Ground-state phase diagram of the Ising model on the triangular lattice

The infinite triangular lattice consists of the integer points (x, y), with metric R² = x² + xy + y². Each site has a spin σ = ±1, and H = Σ J σᵢσⱼ + Σ Y σᵢσⱼσₖσₗ, counting each pair once, with couplings labelled by symmetry class. Y acts on every image of the rhombus (0,0), (1,0), (0,1), (1,1) (3 per site).

class | R² | example | pairs per site
1 | 1 | (0,0) to (1,0) | 3
2 | 3 | (0,0) to (1,1) | 3

Bound the ground-state energy per site, E₀, for all real J₁, J₂ and Y.

With spatial averages C = ⟨σᵢσⱼ⟩ and U = ⟨σᵢσⱼσₖσₗ⟩, the energy per site is E = 3J₁C₁ + 3J₂C₂ + 3YU. An inequality that holds in every state of a small cluster can be averaged over all the cluster's symmetry images. That makes it a linear constraint on these moments in any configuration, periodic or not. Below, a, b, c, … are the values on a cluster's sites, in order, and brackets give the classes of their pairs.

On the equilateral triangle a (2,0), b (0,1), c (1,2) [all pairs in class 2], ⟨(a+b+c)²⟩ = 3 + 6C₂ ≥ 1, as the sum is odd, so L₁ = 1 + 3C₂ ≥ 0.
On the rhombus a (0,0), b (1,0), c (0,1), d (1,1), add these lines, whose means follow the arrows:
  −bc → −C₁
  −ad → −C₂
  abcd → U
Over 2⁴ states the least sum is −1, so L₂ = 1 − C₁ − C₂ + U ≥ 0.
On the sites of L₂, add:
  −bc → −C₁
  ad → C₂
  −abcd → −U
Over 2⁴ states the least sum is −1, so L₃ = 1 − C₁ + C₂ − U ≥ 0.
On the sites of L₂, add:
  bc → C₁
  −ad → −C₂
  −abcd → −U
Over 2⁴ states the least sum is −1, so L₄ = 1 + C₁ − C₂ − U ≥ 0.
On the rhombus a (0,0), b (1,0), c (0,1), d (1,1) [ab, ac, bc, bd, cd in class 1; ad in 2; abcd in U], ⟨(1−a)(1+b)(1+c)(1−d) + (1+a)(1−b)(1−c)(1+d)⟩ = 2 − 6C₁ + 2C₂ + 2U, so L₅ = 1 − 3C₁ + C₂ + U ≥ 0.
On the sites of L₅, ⟨(1−a)(1−b)(1−c)(1−d) + (1+a)(1+b)(1+c)(1+d)⟩ = 2 + 10C₁ + 2C₂ + 2U, so L₆ = 1 + 5C₁ + C₂ + U ≥ 0.

These enclose a polytope with 6 vertices. As E is linear, its least value at a vertex bounds E₀ from below.

vertex | k with Lₖ = 0 | C₁ | C₂ | U | E
I | 2, 3, 4, 5 | 1 | 1 | 1 | 3J₁ + 3J₂ + 3Y
II | 1, 3, 4, 6 | −1/3 | −1/3 | 1 | 3Y − J₁ − J₂
III | 2, 4, 6 | −1/3 | 1 | −1/3 | 3J₂ − J₁ − Y
IV | 1, 3, 5 | 1/3 | −1/3 | 1/3 | J₁ − J₂ + Y
V | 2, 5, 6 | 0 | 0 | −1 | −3Y
VI | 1, 5, 6 | 0 | −1/3 | −2/3 | −J₂ − 2Y

Periodic structures realize these:
I: σ = +1 everywhere.
II: σ = −1 only where y ≡ 0 mod 2 (2-site cell).
III: σ = −1 only where x − y ≡ 0 mod 3 (3-site √3×√3 cell).
IV: σ = −1 only where y ≡ 0, 1 mod 4 (4-site cell).
V: σ = +1 only at (0,0), with periods (2,0), (0,2) (4-site 2×2 cell).
VI: σ = −1 only at (0,0), (1,0), (1,1), (1,3), with periods (2,0), (−2,4) (8-site cell).

As all 6 are realized, the bound is always exact. A realized vertex is a ground state wherever no adjacent vertex (in brackets) is lower:
I: J₁ + J₂ ≤ 0 (II), J₁ + Y ≤ 0 (III), J₁ + 2J₂ + Y ≤ 0 (IV), J₁ + J₂ + 2Y ≤ 0 (V).
II: J₁ + J₂ ≥ 0 (I), J₂ ≥ Y (III), J₁ ≥ Y (IV), J₁ ≥ 5Y (VI).
III: J₁ + Y ≥ 0 (I), Y ≥ J₂ (II), J₁ ≥ 3J₂ + 2Y (V).
IV: J₁ + 2J₂ + Y ≥ 0 (I), Y ≥ J₁ (II), J₁ + 3Y ≤ 0 (VI).
V: J₁ + J₂ + 2Y ≥ 0 (I), 3J₂ + 2Y ≥ J₁ (III), Y ≥ J₂ (VI).
VI: 5Y ≥ J₁ (II), J₁ + 3Y ≥ 0 (IV), J₂ ≥ Y (V).

The last table starts from the box in which each moment has its own range, and admits the Lₖ by cluster size. It counts the region's vertices and those that a structure realizes. The searches whose results were kept took 0.8 s.

inequalities | vertices | realized | relative volume
none | 8 | 1 | 8.53
up to 3 sites | 8 | 1 | 5.68
up to 4 sites | 6 | 6 | 1.00